Choosing moments to bound the energy of a C₁₁H₁₁ radical with one octagon in the Pariser–Parr–Pople model

The molecule is C₁₁H₁₁, with the SMILES [CH2]C(=C)C1=CC=CC=CC=C1. Its 11 carbons, numbered in that order, have one π orbital each, and the 11 bonds are 1–2–3, 4–5–…–11, 2–4 and 4–11. The Hamiltonian is H = −t Σ hᵢⱼ + U Σ nᵢ↑nᵢ↓ + Σ Vᵢⱼ(nᵢ − 1)(nⱼ − 1), where hᵢⱼ = Σσ (c†ᵢσ cⱼσ + h.c.) hops along a bond. Here t = 2.4 eV and U = 11.26 eV. The geometry is idealized as flat, with bonds of 1.4 Å, regular rings, radial bonds from the rings and 120° angles in the chains; 1–2–4–5 is trans. The last sum has each pair of atoms once. At r Å apart, Vᵢⱼ is Ohno's form U/√(1 + (Ur/14.4)²) rounded to 0.01 eV, which at the shortest distances gives 7.59 eV at 1.40 Å, 5.42 eV at 2.33 Å and 5.25 eV at 2.425 Å.

E₀ is the lowest energy of this finite lattice model with 11 π electrons. Which of 10 families of constraints raise a lower bound on it most?

Bounds are rounded outwards (lower ones down, upper ones up). Unless stated otherwise, gaps and percentages come from the printed numbers.

The Hückel levels are ±5.221, ±4.157, ±3.394, ±2.702 and 0 (three times) eV, so 11 free electrons leave an open shell, with three in the three orbitals at 0 eV, at a total of −30.95 eV. With the interaction, the best determinant found gives E₀ ≤ −21.174 eV, and a Lanczos vector of spin 1/2 over 213,444 determinants gives E₀ ≤ −22.323 eV. Their difference, 1.149 eV, serves as the correlation energy.

A ground state chosen with total Sᶻ = ½ makes the matrix ⟨A†B⟩ positive semidefinite for A, B in any list of operators, and has ⟨A†(Σnᵢ − 11)⟩ = ⟨A†(Sᶻ − ½)⟩ = 0, so the least ⟨H⟩ under these conditions is a lower bound. The first list has 1, cᵢσ, nᵢ, nᵢ↑nᵢ↓, cᵢ↑cᵢ↓, the spins Sᵢ and their adjoints. Averaging over particle–hole conjugation and the symmetry (1↔3, 5↔11, 6↔10, 7↔9) leaves 258 unknown moments, and the bound is −30.949 eV, which up to rounding is no better than dropping the interaction. No state has the optimal moments found. They make atom 2 empty, single and double with probabilities p₀ = 0.000, p₁ = 1.000 and p₂ = 0.000, for which Cauchy–Schwarz limits √(⟨h₁₂⟩² + ⟨h₂₃⟩² + ⟨h₂₄⟩²) to √(8p₁)(√p₀ + √p₂) = 0.00, yet they have √(1.283² + 1.283² + 0.789²) = 1.98.

At atom 2 the equations of motion are
  [c₂↑, H] = −2.4c₁↑ − 2.4c₃↑ − 2.4c₄↑ + 11.26n₂↓c₂↑ + φc₂↑,
  [n₂↓c₂↑, H] = 11.26n₂↓c₂↑ + φn₂↓c₂↑ − 2.4(n₂↓c₁↑ − S⁻₂c₁↓ + c†₁↓c₂↑c₂↓) − 2.4(n₂↓c₃↑ − S⁻₂c₃↓ + c†₃↓c₂↑c₂↓) − 2.4(n₂↓c₄↑ − S⁻₂c₄↓ + c†₄↓c₂↑c₂↓),
where φ = 7.59(n₁ − 1) + 7.59(n₃ − 1) + 7.59(n₄ − 1) + 5.42(n₅ − 1) + … is the potential of the other atoms.
They suggest some of these 10 candidates, each taken together with adjoints, spin-rotated images and i ↔ j:
- Hubbard operators: nᵢ↓cᵢ↑ on the 11 atoms
- bond hops: c†ᵢσ cⱼσ′ on the 11 bonds
- spin-dressed electrons: Sᶻᵢcⱼ↑ + S⁻ᵢcⱼ↓ on the 11 bonds
- charge-dressed electrons: nᵢcⱼ↑ on the 11 bonds
- spin-3/2 operators: S⁺ᵢcⱼ↓ on the 11 bonds
- spin twists: Sᵢ×Sⱼ on the 11 bonds
- distant spin dressings: Sᶻᵢcₖ↑ + S⁻ᵢcₖ↓ on the 13 pairs i, k two bonds apart
- distant charge dressings: nᵢcₖ↑ on the 13 pairs i, k two bonds apart
- two-site density matrices: ρ ⪰ 0 on the 11 bonds
- three-site density matrices: ρ ⪰ 0 on the 13 connected triples

Each round tries every candidate left. The table gives the share of the remaining gap that it closes, and the best is kept. A row ends when its family is kept. We stop after six rounds. Figures for sets whose bounds aren't printed use unrounded values.

candidate | round 1 | round 2 | round 3 | round 4 | round 5 | round 6
Hubbard operators | 43% | 9% | 4% | 8% | 9%
bond hops | 71%
spin-dressed electrons | 0% | 27%
charge-dressed electrons | 32% | 10% | 3% | 14%
spin-3/2 operators | 0% | 1% | 0.3% | 1% | 0.4% | 1%
spin twists | 0% | 1% | 1% | 3% | 1% | 1%
distant spin dressings | 0% | 1% | 2% | 4% | 3% | 7%
distant charge dressings | 1% | 1% | 2% | 5% | 3% | 10%
two-site density matrices | 18% | <0.1% | 3% | 0% | 0% | 0%
three-site density matrices | 48% | 14% | 24%

round | added | moments | largest block | seconds for the kept set | E₀ ≥ | gap/correlation energy
1 | bond hops | 634 | 26 | 0.7 | −24.785 | 214%
2 | spin-dressed electrons | 829 | 26 | 1.2 | −24.118 | 156%
3 | three-site density matrices | 1326 | 26 | 3.9 | −23.684 | 118%
4 | charge-dressed electrons | 1654 | 31 | 6.4 | −23.496 | 102%
5 | Hubbard operators | 1852 | 38 | 8.4 | −23.391 | 93%
6 | distant charge dressings | 2600 | 51 | 20 | −23.285 | 84%

The spin-dressed electrons work together with the bond hops: they raise the bound by under 0.001 eV in round 1, but by 0.667 eV in round 2. Once the bond hops are in, the gain from three-site density matrices falls from 4.101 eV to 0.345 eV. Leaving one family out of the final set multiplies its gap by 1.20 (bond hops), 1.31 (spin-dressed electrons), 1.14 (three-site density matrices), 1.18 (charge-dressed electrons), 1.18 (Hubbard operators) and 1.11 (distant charge dressings).

Here are some uncertified moments of the optima found, beside the symmetry-averaged trial state's. Some spin correlations are left out.

moment | round 1 | round 2 | round 6 | trial state
⟨n₁↑n₁↓⟩ | 0.102 | 0.105 | 0.106 | 0.107
⟨n₂↑n₂↓⟩ | 0.181 | 0.208 | 0.199 | 0.201
⟨n₄↑n₄↓⟩ | 0.166 | 0.188 | 0.188 | 0.180
⟨n₅↑n₅↓⟩ | 0.151 | 0.168 | 0.169 | 0.163
⟨n₆↑n₆↓⟩ | 0.155 | 0.174 | 0.173 | 0.167
⟨h₁₂⟩ | 1.232 | 1.218 | 1.208 | 1.222
⟨h₂₄⟩ | 0.819 | 0.802 | 0.752 | 0.703
⟨h₄₅⟩ | 1.135 | 1.107 | 1.077 | 1.050
⟨h₅₆⟩ | 1.242 | 1.214 | 1.195 | 1.181
⟨h₆₇⟩ | 1.192 | 1.176 | 1.152 | 1.124
⟨S₁·S₂⟩ | – | −0.238 | −0.250 | −0.253
⟨S₂·S₄⟩ | – | −0.087 | −0.099 | −0.083
⟨S₄·S₅⟩ | – | −0.222 | −0.222 | −0.224
⟨S₅·S₆⟩ | – | −0.268 | −0.268 | −0.270

The mean occupations per one-electron orbital, each rounded on its own, are:

level | round 1 | round 2 | round 6 | trial state
−5.221 | 1.995 | 1.982 | 1.970 | 1.968
−4.157 | 1.996 | 1.977 | 1.961 | 1.950
−3.394 | 2.000 | 1.983 | 1.959 | 1.929
−2.702 | 1.996 | 1.966 | 1.929 | 1.900
0.000 | 1.000 | 1.000 | 1.000 | 1.000
2.702 | 0.004 | 0.034 | 0.071 | 0.100
3.394 | 0.00005 | 0.017 | 0.041 | 0.071
4.157 | 0.004 | 0.023 | 0.039 | 0.050
5.221 | 0.005 | 0.018 | 0.030 | 0.032

With the multipliers checked in interval arithmetic, the families kept give −23.285 ≤ E₀ ≤ −22.323 eV. For the plain Hubbard model on the same graph, in units of t, here is the bracket with the first list and Hubbard operators, and the share of it that one more family closes.

model | Hubbard, U = 1t | Hubbard, U = 2t | Hubbard, U = 4t
E₀ ≤ | −10.621 | −8.761 | −6.125
E₀ ≥ | −11.033 | −9.478 | −7.168
bond hops | 1% | 2% | 2%
spin-dressed electrons | 64% | 61% | 56%
charge-dressed electrons | 6% | 9% | 14%
spin-3/2 operators | 0.1% | 0.1% | 0.3%
spin twists | 0% | 0% | 0%
distant spin dressings | 54% | 45% | 32%
distant charge dressings | 18% | 12% | 5%
two-site density matrices | 0% | 0% | 0.1%
three-site density matrices | 15% | 16% | 22%